Exactly solvable pieces for the spin-2 Heisenberg model on the bond-decorated trellis lattice, J = (1/2, 1, 3/4)

Spins 2 sit on the infinite trellis lattice with an extra site on every bond. Its 2D cell has seven sites (A1, A2, B1, B2, C1, C2, D), and B2(1,0) is B2 shifted by (1,0) cells. Each cell's ten bonds form three symmetry classes:
class 1, J₁ = 1/2: A1–B2, A1–B2(1,0), A2–B1, A2–B1(−1,0) (making chains)
class 2, J₂ = 1: A1–C1, A1–C2, A2–C1, A2–C2(−1,0) (making chains)
class 3, J₃ = 3/4: A1–D, A2–D(0,−1) (making three-site paths)
H = Σ J Sᵢ·Sⱼ counts each bond once, with ħ = 1. Bound the ground-state energy per site, e.

Decimal bounds are rounded outwards (lower ones down, upper ones up). Gaps and percentages come from the printed numbers.

Let cₖ be the mean of ⟨S·S⟩ over class k. The classes have 4/7, 4/7 and 2/7 bonds per site, so e = (2/7)c₁ + (4/7)c₂ + (3/14)c₃. An operator inequality on a small piece, averaged over its symmetry copies, constrains c₁, c₂ and c₃ in any state. Minimizing e under such constraints gives a lower bound. A piece's sites are numbered as listed, and a sum of spins shares its letter with its quantum number.

Single bonds allow −6 ≤ c₁, c₂, c₃ ≤ 4, so e ≥ −45/7, with the optimum c = (−6, −6, −6).

Stars.
(a) On the three-arm star {A1, C1, C2, D}, K = S₂+S₃+S₄ and T = S₁+K give S₁·K = (1/2)T(T+1) − (1/2)K(K+1) − 3, with minimum −14 at (K, T) = (6, 4) (next −12 at (5, 3), then −10 at (4, 2)). Its bonds 1–2, 1–3 (class 2) and 1–4 (class 3) give 2c₂ + c₃ ≥ −14, which the last optimum's −18 violates.
(b) On the four-arm star {A1, B2, C1, C2, B2(1,0)}, K = S₂+S₃+S₄+S₅ and T = S₁+K give S₁·K = (1/2)T(T+1) − (1/2)K(K+1) − 3, with minimum −18 at (K, T) = (8, 6) (next −16 at (7, 5), then −14 at (6, 4)). Its bonds 1–2, 1–5 (class 1) and 1–3, 1–4 (class 2) give 2c₁ + 2c₂ ≥ −18, which the last optimum's −24 violates.
(c) The four-arm star {A1, B2, C1, C2, D} has the levels of (b). Its bonds 1–2 (class 1), 1–3, 1–4 (class 2) and 1–5 (class 3) give c₁ + 2c₂ + c₃ ≥ −18, which the last optimum's −24 violates.
By (a), (b) and (c), e = (1/14)(2c₂ + c₃) + (1/14)(2c₁ + 2c₂) + (1/7)(c₁ + 2c₂ + c₃) ≥ −1 − 9/7 − 18/7 = −34/7, now at c = (−4, −5, −4).

Trial states give upper bounds.
Put B1, B2, C1, C2 and D down and A1 and A2 up in every cell. Then 4 of 4, 4 of 4 and 2 of 2 bonds are antiparallel, so c = (−4, −4, −4) and e ≤ −30/7 < −4.2857.
On each antiparallel bond, with i up and j down, now apply exp(−2iθ SˣᵢSʸⱼ), and write s = sin θ, u = cos θ. These gates commute, and a partner of spin S shortens a site's mean spin by u^(2S). Summing 2S over a site's partners gives m = 20 (A1, A2) and 8 (B1, B2, C1, C2, D). With g = uᵐ⁻¹, a gated bond's ⟨S·S⟩ is multiplied by gᵢgⱼ + s(gᵢ + gⱼ):
  c₁ = −4u²⁶ − 4su⁷ − 4su¹⁹
  c₂ = −4u²⁶ − 4su⁷ − 4su¹⁹
  c₃ = −4u²⁶ − 4su⁷ − 4su¹⁹
At s = 0.07, c ≈ (−4.29502, −4.29502, −4.29502) and e ≤ −4.6018.

Each row keeps the pieces above it, except in the last column. Gaps run from the exact fractions above to the −4.6018 of the gated state, relative to its magnitude.
pieces added | inequalities kept for these pieces (the strongest for each left side) | e ≥ | gap | e ≥ from these and single bonds
single bonds | 6 | −6.4286 | 40% | −6.4286
stars | 14 | −4.8572 | 5.5% | −4.8572
Of the inequalities kept in all rows together, eleven aren't printed above, as no bound in the table needs them.

So −4.8572 ≤ e ≤ −4.6018. The gated state leaves slack 1.1149 in (a), 0.8199 in (b) and 0.8199 in (c). Multiplied by 1/14, 1/14 and 1/7, that is 31%, 23% and 46% of the gap of 0.2554. With e ≤ −4.6018, the inequalities above force c₁ ≤ −2.606; c₂ ≤ −2.803; c₃ ≤ −1.475.

Varying J₁ alone also uses:
  2c₂ ≥ −10, from equal weights on the two-arm star {A1, C1, C2}
  2c₁ + c₃ ≥ −14, from equal weights on the three-arm star {A1, B2, D, B2(1,0)}
  2c₁ + c₂ ≥ −14, from equal weights on the three-arm star {A1, B2, C1, B2(1,0)}
  2c₁ + 2c₂ + c₃ ≥ −22, from equal weights on the five-arm star {A1, B2, C1, C2, D, B2(1,0)}
The bound is then a broken line:
J₁ | optimal c | e ≥
0 to 1 | (−4, −5, −4) | −26/7 − (16/7)J₁
1 to 2 | (−5, −4, −4) | −22/7 − (20/7)J₁